Ranking eight arrangements of Li₂He⁶⁺ at R = 1 bohr

Two electrons move in the continuum around fixed charges Z = 3, 3 and 2. In atomic units Ĥ is the sum of h = −∇²/2 − ΣZ/r for each electron and the Coulomb energies among the electrons and among the centres. With R = 1, the shapes are:
(a) Li(1), He and Li(2) lie on a line in that order, with spacing R (D∞h)
(b) Li(1), Li(2) and He lie on a line in that order, with spacing R (C∞v)
(c) He, Li(1) and Li(2) lie on a line in that order, with spacings R and 3R/2 (C∞v)
(d) Li(1), He and Li(2) lie on a line in that order, with spacings R and 3R/2 (C∞v)
(e) Li(1), Li(2) and He lie on a line in that order, with spacings R and 3R/2 (C∞v)
(f) He, Li(1) and Li(2) lie on a line in that order, with spacings R and 2R (C∞v)
(g) Li(1), He and Li(2) lie on a line in that order, with spacings R and 2R (C∞v)
(h) Li(1), Li(2) and He lie on a line in that order, with spacings R and 2R (C∞v)
How are their lowest singlets and triplets ordered?

Bounds are rounded outwards (lower ones down, upper ones up). Widths come from the printed bounds.

Each shape's own Coulomb energy, and certified bounds on its lowest one-electron levels, are:

shape | centres' energy | lower bounds on the levels of h
(a) | 2·6/1 + 9/2 = 16.5 | 1σg −8.656, 1σu −7.943, 2σg −5.990
(b) | 6/1 + 9/1 + 6/2 = 18 | 1σ −9.784, 2σ −7.874, 3σ −5.700
(c) | 6/1 + 9/1.5 + 6/2.5 = 14.4 | 1σ −8.579, 2σ −7.295, 3σ −5.469
(d) | 6/1 + 6/1.5 + 9/2.5 = 13.6 | 1σ −7.990, 2σ −7.115, 3σ −5.822
(e) | 9/1 + 6/1.5 + 6/2.5 = 15.4 | 1σ −9.281, 2σ −7.405, 3σ −5.195
(f) | 6/1 + 9/2 + 6/3 = 12.5 | 1σ −8.085, 2σ −6.699, 3σ −5.248
(g) | 6/1 + 6/2 + 9/3 = 12 | 1σ −7.729, 2σ −6.531, 3σ −5.509
(h) | 9/1 + 6/2 + 6/3 = 14 | 1σ −9.037, 2σ −7.162, 3σ −4.625

The electrons' repulsion is positive, so filling those levels gives a lower bound, called bare. Bazley's bound restores part of the repulsion, by the Cauchy–Schwarz inequality 1/r₁₂ ≥ (Q r₁₂ Q)⁻¹ on a set Q of orbital pairs. Correlated Gaussians give the upper bound. If that lies below Bazley's bound ρ on the next level of the same symmetry (or a later one, if several are treated together), their residual, weighted by the inverse kinetic energy, gives a third lower bound (Temple and Lehmann). The lowest singlet has no node and so is totally symmetric, while for other spins the lower bounds are taken over every symmetry and Gaussians are tried in the likeliest. The leading configurations' weights are uncertified. Energies below include the centres' own, unrounded. Each enclosure's width is divided by the difference between the table's highest and lowest upper bounds, and braces group overlapping enclosures.

singlet | lowest found | bare | Bazley | best enclosure | width
(a) | ¹Σg⁺ (1σg)² 90% | −0.812 | 0.187 | [0.2220009, 0.2220342] | 0.0012%
(b) | ¹Σ⁺ (1σ)² 96% | −1.568 | −0.120 | [−0.026528, −0.026410] | 0.0042%
(c) | ¹Σ⁺ (1σ)² 79% | −2.758 | −1.339 | [−1.237605, −1.237102] | 0.018%
(d) | ¹Σ⁺ 1σ 2σ 57% | −2.380 | −1.159 | [−1.13018, −1.12891] | 0.045%
(e) | ¹Σ⁺ (1σ)² 97% | −3.162 | −1.752 | [−1.6587503, −1.6586679] | 0.0029%
(f) | ¹Σ⁺ (1σ)² 84% | −3.670 | −2.136 | [−2.01210, −2.01092] | 0.042%
(g) | ¹Σ⁺ (1σ)² 53% | −3.458 | −2.020 | [−1.95034, −1.94559] | 0.17%
(h) | ¹Σ⁺ (1σ)² 97% | −4.074 | −2.667 | [−2.5818912, −2.5818490] | 0.0015%

So (h) < (f) < (g) < (e) < (c) < (d) < (b) < (a), with (h) the lowest of these by at least 0.5697490. Of 28 comparisons with the upper bounds, the bare bounds settle 11, Bazley's 27 and the best 28. Without the centres' energy the order is (b) < (e) < (h) < (a) < (c) < (d) < (f) < (g).

triplet | lowest found | bare | Bazley | best enclosure | width
(a) | ³Σu⁺ 1σg 1σu 99% | −0.099 | 0.542 | [0.5488031, 0.5488142] | 0.00035%
(b) | ³Σ⁺ 1σ 2σ over 99% | 0.342 | 1.243 | [1.269897, 1.270001] | 0.0033%
(c) | ³Σ⁺ 1σ 2σ over 99% | −1.474 | −0.825 | [−0.8025679, −0.8025085] | 0.0019%
(d) | ³Σ⁺ 1σ 2σ 99% | −1.505 | −1.027 | [−1.0210247, −1.0209436] | 0.0026%
(e) | ³Σ⁺ 1σ 2σ over 99% | −1.286 | −0.363 | [−0.3328532, −0.3327868] | 0.0021%
(f) | ³Σ⁺ 1σ 2σ over 99% | −2.284 | −1.795 | [−1.7769773, −1.7769233] | 0.0017%
(g) | ³Σ⁺ 1σ 2σ over 99% | −2.260 | −1.889 | [−1.8845767, −1.8845216] | 0.0017%
(h) | ³Σ⁺ 1σ 2σ over 99% | −2.199 | −1.265 | [−1.2365658, −1.2365198] | 0.0015%

So (g) < (f) < (h) < (d) < (c) < (e) < (a) < (b), with (g) the lowest of these by at least 0.1075443. Of 28 comparisons with the upper bounds, the bare bounds settle 18, Bazley's 28 and the best 28. Without the centres' energy the order is (b) < (a) < (e) < (h) < (c) < (d) < (f) < (g).